Glauber dynamics of the Ising antiferromagnet on the cubic lattice with a site on every edge

Every site of the cubic lattice with a site on every edge (each corner site has 6 neighbours; each edge site has 2 neighbours) has a spin + or −. A configuration's weight has a factor 2/3 per bond with equal spins. At rate 1 each site is redrawn given the rest. Bound the generator's least nonzero decay rate Δ, for all large periodic systems whose sides are multiples of 6 cells.

All bounds and ranges are rounded outwards (lower limits down, upper ones up). The percentage width comes from the printed bounds.

Dobrushin's bound. A one-site difference between two coupled copies heals at rate 1. It spreads to a neighbour no faster than its influence, the total variation by which it changes that neighbour's law. So Δ ≥ 1 − Σ influence. Throughout, outside neighbours are treated as independent, even if shared or adjacent, which only adds cases. A site's law, as one neighbour (the partner) changes, with one row for each value of its odds:
other neighbours | odds +:− without the partner | P(+) if the partner is +, − | influence (decimals rounded up)
corner site:
+++++ | 32:243 | 64/793, 16/97 | 0.0843
++++− | 8:27 | 16/97, 4/13 | 180/1261
+++−− | 2:3 | 4/13, 1/2 | 5/26
++−−− | 3:2 | 1/2, 9/13 | 5/26
+−−−− | 27:8 | 9/13, 81/97 | 180/1261
−−−−− | 243:32 | 81/97, 729/793 | 0.0843
edge site:
+ | 2:3 | 4/13, 1/2 | 5/26
− | 3:2 | 1/2, 9/13 | 5/26
Here weighting corner and edge sites 7:4 multiplies each term by the neighbour's weight over the site's, and 1 − max((24/7)·5/26, (7/2)·5/26) gives Δ ≥ 17/52.

Pairs. Minus the generator is a sum H of projectors hₓ = 1 − (conditional average over site x), which commute unless adjacent, so H² ≥ H + Σ{h,h′} over bonds. Also {h,h′} ≥ −c(th + h′/t) for any t > 0, with c the two sites' maximal correlation given the rest. The largest distinct values:
their odds without each other | joint weights | c²
2:3, 2:3 | [[4,9], [9,9]] | 45²/(13·18·13·18) = 25/676
So the largest c equals the largest influence, and this gains nothing on Dobrushin.

Clusters. A semidefinite program shares the products in H² among the bonds and the connected sets of k sites, so that each set's Σb{h,h′} + Σah is ≥ 0 for every boundary. Then Δ ≥ 1 − Σa, summed over the sets that contain a site.
k | shapes | boundary cases | Δ ≥ (each a constant) | Δ ≥ (each a depends on the neighbours) | unknowns in the latter | seconds
2 | 1 | 12 | 0.333 | 0.357 | 16 | 0.02
3 | 2 | 48 | 0.333 | 0.367 | 54 | 0.08
4 | 2 | 88 | 0.349 | 0.372 | 84 | 0.6
5 | 4 | 259 | 0.356 | 0.374 | 158 | 9
Without the positive products of non-neighbours, k = 5 gives 0.366.

Upper bound. Δ ≤ ⟨H²⟩/⟨H⟩ for any test function. Take Σεₓuₓ, with u = 1, −1 on +, − and ε alternating in sign, of size 2:1 on corner and edge sites. With dₓ = hₓuₓ, the ratio is 1 + 2Σ_bonds Re(ε*ε′)⟨dd′⟩/Σ_sites |ε|²⟨d²⟩. Each average lies between its extremes over all boundary conditions of a surrounding patch:
patch | ⟨d²⟩ corner | ⟨d²⟩ edge | ⟨dd′⟩ | Δ ≤
8 sites (0.02 s) | 0.766 to 0.804 | 0.911 to 0.935 | 0.147 to 0.155 | 0.415
10 sites (0.02 s) | 0.771 to 0.803 | 0.914 to 0.932 | 0.147 to 0.155 | 0.413
14 sites (0.04 s) | 0.778 to 0.802 | 0.92 to 0.926 | 0.149 to 0.155 | 0.403
20 sites (0.6 s) | 0.783 to 0.801 | 0.921 to 0.926 | 0.15 to 0.154 | 0.399
Per cell, the last is 1 + (−24·0.15)/(4·0.801 + 3·0.926). So 0.374 ≤ Δ ≤ 0.399, a width of 6.3% of the upper bound.